Order of two Bloch levels at Γ in a rhombohedral lattice with space group R3̄m

A particle in the infinite continuum has H = −∇² + V, with

V = −0.5 C₁ − 0.4 C₂
C₁ = cos(x + z) + cos(y − z) + cos(x − y − z)
C₂ = cos(x − 2z) + cos(y + 2z) + cos(x − y + 2z)

The coordinates are the phases bᵢ·r of the conventional cell's reciprocal basis, so ∇² = ∂x² + ∂x∂y + ∂y² + 0.25∂z², with energies in units of ħ²b₁²/2m. Reciprocal vectors G = (h, j, l) have integer entries with j + l − h divisible by 3, and |G|² = h² + hj + j² + 0.25l².

At Bloch vector k = (0, 0, 0), sector A is even under (x, y, z) → (−x, −y, −z), and odd under (−x + y, y, z). Sector B is even under (−x + y, y, z), and odd under (x − y, x, −z). Bound their lowest levels, E_A and E_B, and Δ = E_B − E_A.

Bounds are rounded outwards (lower ones down, upper ones up). Percentages and bounds on Δ come from the printed numbers.

Term by term, V ≥ v = −(0.5×3 + 0.4×3) = −2.7.

Sector A has symmetrized waves of kinetic energy 1.25, 2, 3, …, of which ten are needed.

function | kinetic energy t | mean square
f₁ = cos(x + z) − cos(x − y − z) | 1.25 | 1
f₂ = cos(x − 2z) − cos(x − y + 2z) | 2 | 1
f₃ = cos(x − 2y) − cos(x + y) | 3 | 1
f₄ = cos(2x − z) − cos(2x − 2y + z) | 4.25 | 1
f₅ = cos(2x + 2z) − cos(2x − 2y − 2z) | 5 | 1
f₆ = cos(x + 4z) − cos(x − y − 4z) | 5 | 1
f₇ = sin(2x − y) sin 3z | 5.25 | 1/4
f₈ = cos(x − 2y − 3z) − cos(x + y + 3z) | 5.25 | 1
f₉ = cos(x − 2y + 3z) − cos(x + y − 3z) | 5.25 | 1
f₁₀ = cos(2x − 4z) − cos(2x − 2y + 4z) | 8 | 1

C₁f₁ = −(1/2) f₂ − (1/2) f₃ + (1/2) f₅
C₂f₁ = −(1/2) f₁ + (1/2) f₄ − f₇ − (1/2) f₈
Vf₁ = 0.2 f₁ + 0.25 f₂ + 0.25 f₃ − 0.2 f₄ − 0.25 f₅ + 0.4 f₇ + 0.2 f₈
C₁f₂ = −(1/2) f₁ + (1/2) f₄ + f₇ − (1/2) f₉
C₂f₂ = −(1/2) f₃ − (1/2) f₆ + (1/2) f₁₀
Vf₂ = 0.25 f₁ + 0.2 f₃ − 0.25 f₄ + 0.2 f₆ − 0.5 f₇ + 0.25 f₉ − 0.2 f₁₀

So f₁ has energy θ = 1.25 + 0.2 = 1.45, and squared couplings (after normalization) w₂ = 0.25² = 0.0625, w₃ = 0.25² = 0.0625, w₄ = 0.2² = 0.04, w₅ = 0.25² = 0.0625, w₇ = 0.4²/4 = 0.04 and w₈ = 0.2² = 0.04. Orthogonal to f₁ and f₂, H ≥ t + v ≥ 3 − 2.7 = 0.3. So E = 0.23 is a lower bound if the Schur complement of H − E on f₁ and f₂ is nonnegative. Each other function lowers that by at most the product of its couplings over t + v − E, which leaves [[a, b], [b, c]], with
a = 1.22 − 0.0625/0.07 − 0.04/1.32 − 0.0625/2.07 − 0.08/2.32 ≥ 0.232
c = 1.77 − 0.04/0.07 − 0.0625/1.32 − 0.04/2.07 − 0.125/2.32 − 0.04/5.07 ≥ 1.07
|b| = |0.25 − 0.05/0.07 − 0.05/1.32 + 0.05/2.32| ≤ 0.481
As a > 0 and ac ≥ b², E_A ≥ 0.23. From above, f₁ + u f₂ has energy (1.45 + 0.5 u + 2 u²)/(1 + u²), and u = −0.39 gives E_A ≤ 1.36.

Sector B starts at t = 1.25, 2, 2.25, …, of which eight are needed.

function | t | mean square
g₁ = sin(x + z) − sin(y − z) − sin(x − y − z) | 1.25 | 3/2
g₂ = sin(x − 2z) − sin(y + 2z) − sin(x − y + 2z) | 2 | 3/2
g₃ = sin 3z | 2.25 | 1/2
g₄ = sin(2x − z) − sin(2y + z) − sin(2x − 2y + z) | 4.25 | 3/2
g₅ = sin(2x + 2z) − sin(2y − 2z) − sin(2x − 2y − 2z) | 5 | 3/2
g₆ = sin(x + 4z) − sin(y − 4z) − sin(x − y − 4z) | 5 | 3/2
g₇ = [cos(2x − y) + cos(x − 2y) + cos(x + y)] sin 3z | 5.25 | 3/4
g₈ = sin(2x − 4z) − sin(2y + 4z) − sin(2x − 2y + 4z) | 8 | 3/2

C₁g₁ = −g₂ + (1/2) g₅
C₂g₁ = −g₁ + (3/2) g₃ + (1/2) g₄ + g₇
Vg₁ = 0.4 g₁ + 0.5 g₂ − 0.6 g₃ − 0.2 g₄ − 0.25 g₅ − 0.4 g₇
C₁g₂ = −g₁ − (3/2) g₃ + (1/2) g₄ − g₇
C₂g₂ = −g₆ + (1/2) g₈
Vg₂ = 0.5 g₁ + 0.75 g₃ − 0.25 g₄ + 0.4 g₆ + 0.5 g₇ − 0.2 g₈

Here θ = 1.25 + 0.4 = 1.65, and w₂ = 0.5² = 0.25, w₃ = 0.6²/3 = 0.12, w₄ = 0.2² = 0.04, w₅ = 0.25² = 0.0625 and w₇ = 0.4²/2 = 0.08. Keeping g₁ and g₂, with E = −0.62 below 2.25 − 2.7:
a = 2.27 − 0.12/0.17 − 0.04/2.17 − 0.0625/2.92 − 0.08/3.17 ≥ 1.499
c = 2.62 − 0.1875/0.17 − 0.0625/2.17 − 0.16/2.92 − 0.125/3.17 − 0.04/5.92 ≥ 1.387
|b| = |0.5 + 0.15/0.17 − 0.05/2.17 + 0.1/3.17| ≤ 1.391
As a > 0 and ac ≥ b², E_B ≥ −0.62. From above, g₁ + u g₂ has energy (1.65 + u + 2 u²)/(1 + u²), and u = −0.71 gives E_B ≤ 1.30.

So far −1.98 ≤ Δ ≤ 1.07, which leaves the order open. Now let P project on a sector's n functions of least kinetic energy, listed above or not. Ritz's upper bound ignores the rest. Schur's lower bound keeps the couplings to them, but lowers V to −2.7 among them. Aronszajn's lowers W = V + 2.7 ≥ 0 to WP(PWP)⁻¹PW, and also bounds the second level, which Temple's inequality needs.

sector | n | Ritz (upper) | Schur | Aronszajn | Temple | (upper − best lower)/splitting | time
A | 1 | 1.45 | −0.74 | −0.71 | no bound | 643% | 4 ms
A | 3 | 1.34 | 1.12 | 1.15 | −1.46 | 57% | 4 ms
A | 9 | 1.2781 | 1.2724 | 1.2727 | 1.2427 | 1.6% | 4 ms
A | 22 | 1.27477 | 1.27456 | 1.27456 | 1.27210 | 0.063% | 6 ms
A | 50 | 1.27460971 | 1.27460888 | 1.27460890 | 1.27458897 | 0.00024% | 9 ms
B | 1 | 1.65 | −0.82 | −0.73 | no bound | 708% | 5 ms
B | 3 | 1.06 | 0.81 | 0.84 | 0.07 | 65% | 4 ms
B | 7 | 0.954 | 0.930 | 0.932 | 0.879 | 6.5% | 4 ms
B | 17 | 0.93910 | 0.93851 | 0.93854 | 0.93498 | 0.17% | 5 ms
B | 39 | 0.93863328 | 0.93863307 | 0.93863308 | 0.93863000 | 6.0×10⁻⁵% | 7 ms

Hence −0.33597663 ≤ Δ ≤ −0.33597562, and B is lower. Among all the levels at this k (uncertified), E_A is shared by bands 6 and 7 and E_B is band 5.

First-order perturbation theory gives Δ = 0.2, with the wrong sign. Second order gives 1.45 − 0.0625/0.75 − 0.0625/1.75 − 0.04/3 − 0.0625/3.75 − 0.08/4 ≈ 1.2810 for A, which is provably too high, by about 1.9% of |Δ|. For B it gives 1.65 − 0.25/0.75 − 0.12/1 − 0.04/3 − 0.0625/3.75 − 0.08/4 ≈ 1.1467, which is provably too high, by about 62% of |Δ|.

Against E_B ≈ 0.93863, at n = 7 the Ritz value, 0.95316, is 0.01453 too high and the Schur bound, 0.93008, is 0.00855 too low. The omitted part of the state has mean kinetic energy 7.7 and mean potential −0.6 (uncertified), where the bound assumes −2.7. Giving every omitted function the least of their kinetic energies, 7.25, makes the Schur bound 0.92753, which multiplies its error by 1.3.